Delsarte–Yudin and Cohn–Woo three-point bounds for 17 particles on the sphere S⁴ with the long-range repulsion −r

N = 17 classical particles lie on the unit sphere in ℝ⁵, and r is the chord between two. The energy E sums −r over all 136 pairs, and E₀ is its minimum.

Bounds are rounded outwards (lower ones down, upper ones up). The percentages that pairs and triples leave or close come from the printed bounds.

With t = x·y = 1 − r²/2, a pair has f(t) = −(2 − 2t)^(1/2). The zonal polynomials of S⁴ are P₁ = t, P₂ = (5t² − 1)/4, P₃ = (7t³ − 3t)/4, P₄ = (21t⁴ − 14t² + 1)/8, … By the addition theorem, each structure factor S_k = 1 + (2/17) Σ_pairs P_k(t) is a sum of squares. For h = Σ c_k P_k,
E = 144.5 c₀ − 8.5 h(1) + Σ_pairs (f − h) + 8.5 Σ_(k≥1) c_k S_k,
so E₀ ≥ 144.5 c₀ − 8.5 h(1) if h ≤ f and c₁, c₂, … ≥ 0.

Where should h touch f? The uniform moments are ⟨t^j⟩ = 0, 1/5, 0, 3/35, … If S₁ to S_m vanished, a particle's 16 partners would have Σ t^j = 17⟨t^j⟩ − 1 = −1, 12/5, −1, 16/35, … up to j = m. Rule m, the Gauss or Radau quadrature for these sums, puts w partners at each root t of a polynomial. As f's derivatives are nonnegative, its Hermite interpolant there is an h ≤ f. Each has c_k ≥ 0, and proves E₀ ≥ 8.5 Σ w f. The last column is the rule's own 1 + Σ w P_(m+1)(t), which no real configuration can make negative. All entries are calculated from the unrounded t and w.
m | polynomial | t (w) | f(t) | lower bound | S_(m+1)
1 | 16t + 1 | −1/16 (16) | −1.458 | −198.26 | −2.9
2 | (t + 1)(75t − 7) | −1 (2.28), 0.093 (13.72) | −2.000, −1.347 | −195.804 | −2.2
3 | 55t² + 20t − 7 | −0.582 (5.62), 0.219 (10.38) | −1.779, −1.250 | −195.2587 | 0.56
At m = 4 the rule needs w = −1.3 at t = −1. Rule 3 has S₅ = 2.6, S₆ = 1.1, S₇ = −0.093, S₈ = 1.1, S₉ = 1.3. Imposing S_k ≥ 0 up to k = 16 gives −195.2554.

For an explicit h of degree 3, round the nodes to −0.6, −0.6, 0.2, 0.2 (doubled where h is tangent). Calculated unrounded and shown to 6 decimals, f's divided differences are
order 0: −1.788854, −1.788854, −1.264911, −1.264911
order 1: 0.559017, 0.654929, 0.790569
order 2: 0.11989, 0.16955
order 3: 0.062075
h = −1.788854 + 0.559017(t + 0.6) + 0.11989(t + 0.6)² + 0.062075(t + 0.6)²(t − 0.2)
= −1.414753 + 0.710334t + 0.181965t² + 0.062075t³
= −1.37836 + 0.736938 P₁ + 0.145572 P₂ + 0.035472 P₃.
Here f − h = (t + 0.6)²(t − 0.2)² f⁽⁴⁾(ξ)/24 ≥ 0, h(1) = −0.460378 and E₀ ≥ −195.260.

Could real particles follow rule 3? Call its shells A, B. The polynomials ℓ_a = Σ ℓ_ak P_k that are 1 on shell a and 0 on the others are 0.273 − 1.2487 P₁, 0.727 + 1.2487 P₁. Sums of their products would be uniform averages, so a pair in shell c, at t, would carry 17 Σ ℓ_ak ℓ_bk P_k(t)/n_k − ℓ_a(1)δ_bc − ℓ_b(1)δ_ac triangles with the other sides a and b, where n_k = 1, 5 counts harmonics. The table uses the unrounded t and ℓ.
ab on c | Gram determinant | count
AA on A | −0.412 | 0.131
AB on A | 0.422 | 4.485
BB on A | 0.51 | 5.899
AA on B | 0.422 | 2.426
AB on B | 0.51 | 3.191
BB on B | 0.878 | 6.193
The count is positive, although a negative determinant forbids the triangle, for AA on A. About one particle, each of its B partners would see others at azimuthal cosines −0.662 (×3.191), 0.179 (×6.193), so (from the unrounded values) their structure factors on S³ would start 0, 0, 0.22, 1.02, 2.59, 0.52, −0.04, first negative at k = 7.

For three distinct particles x, y, z let u = x·y, v = x·z, p = y·z − uv and q = (1 − u²)(1 − v²). The zonal polynomials of the azimuths about x become Q₀ = 1, Q₁ = p, Q₂ = (4p² − q)/3, Q₃ = 2p³ − pq, Q₄ = (16p⁴ − 12p²q + q²)/5, Q₅ = (16p⁵ − 16p³q + 3pq²)/3, … Averaged over triples, M_k[i, j] = 15⟨u^i v^j Q_k⟩ + ⟨u^(i+j) (1 − u²)^k⟩ is positive semidefinite, by the same addition theorem, and the Gram determinant requires q ≥ p². A semidefinite program adds this up to total degree D, and interval arithmetic verifies its bound.
D | moments | nearest shells t (w) with w > 0.06, uncertified | lower bound | seconds
6 | 22 | −0.6 (4.9), −0.39 (0.8), 0.22 (10.3) | no gain | 0.1
8 | 40 | −0.6 (4.9), −0.4 (0.9), 0.22 (10.3) | −195.2553 | 0.3
10 | 66 | −0.66 (1.1), −0.56 (4.5), 0.1 (1.4), 0.23 (9.1) | −195.2526 | 0.2
12 | 101 | −0.68 (0.9), −0.57 (4.6), −0.26 (0.2), 0.15 (2.3), 0.24 (8) | −195.2513 | 2.2
14 | 146 | …, −0.6 (4.4), −0.44 (1), −0.02 (0.5), 0.22 (9.6), 0.32 (0.3) | −195.2502 | 6.5
16 | 203 | −0.63 (2.4), −0.55 (2.9), −0.22 (0.5), 0.15 (1.1), 0.23 (9) | −195.2493 | 19
At D = 16 the partners aren't all resolved into sharp shells. Each t is a group's mean, and the rms spread about the means is 0.02.

The best of 1000 numerical descents has, numerically, 3 kinds of site (8 + 8 + 1). Its pairs lie at t = −0.782 (×4), −0.586 (×4), −0.570 (×32), −0.455 (×8), 0.109 (×24), 0.207 (×24), 0.270 (×32), 0.330 (×8), where f = −1.888, −1.781, −1.772, −1.706, −1.335, −1.259, −1.208, −1.158 (at the unrounded t). Its verified energy gives −195.2493 ≤ E₀ ≤ −195.2214. Random positions average −186.514, so the correlation energy (the amount that the upper bound saves) is 8.707. Pairs alone leave 0.39% of the correlation energy. Triples close 0% of that at D = 6, 0.3% at D = 8, 8.2% at D = 10, 12.1% at D = 12, 15.3% at D = 14 and 17.9% at D = 16, leaving 0.32%.

At D = 12 the gain over pairs (uncertified) falls to 87% without M₀, 24% without M₁ and 4% without M₂. It stays above 95% without any one of q ≥ p², M₃, M₄ and M₅. These tests don't cover the other constraints. At D = 16, S₁ to S₇ are 0, 0, 0.0017, 0.63, 2.5, 1.1, 0.069 in the relaxed optimum (where 0 means under 10⁻⁴) and 8.0×10⁻⁸, 0.0015, 0.051, 0.65, 2.3, 1.1, 0.13 in the trial. On the trial, the certificate's slack comes from M₂ (39%), penalized triangles (36%), M₁ (15%) and smaller terms (10%). No pair's slack can exceed the gap, so interval bounds on it show that a ground state has every r ≥ 0.18.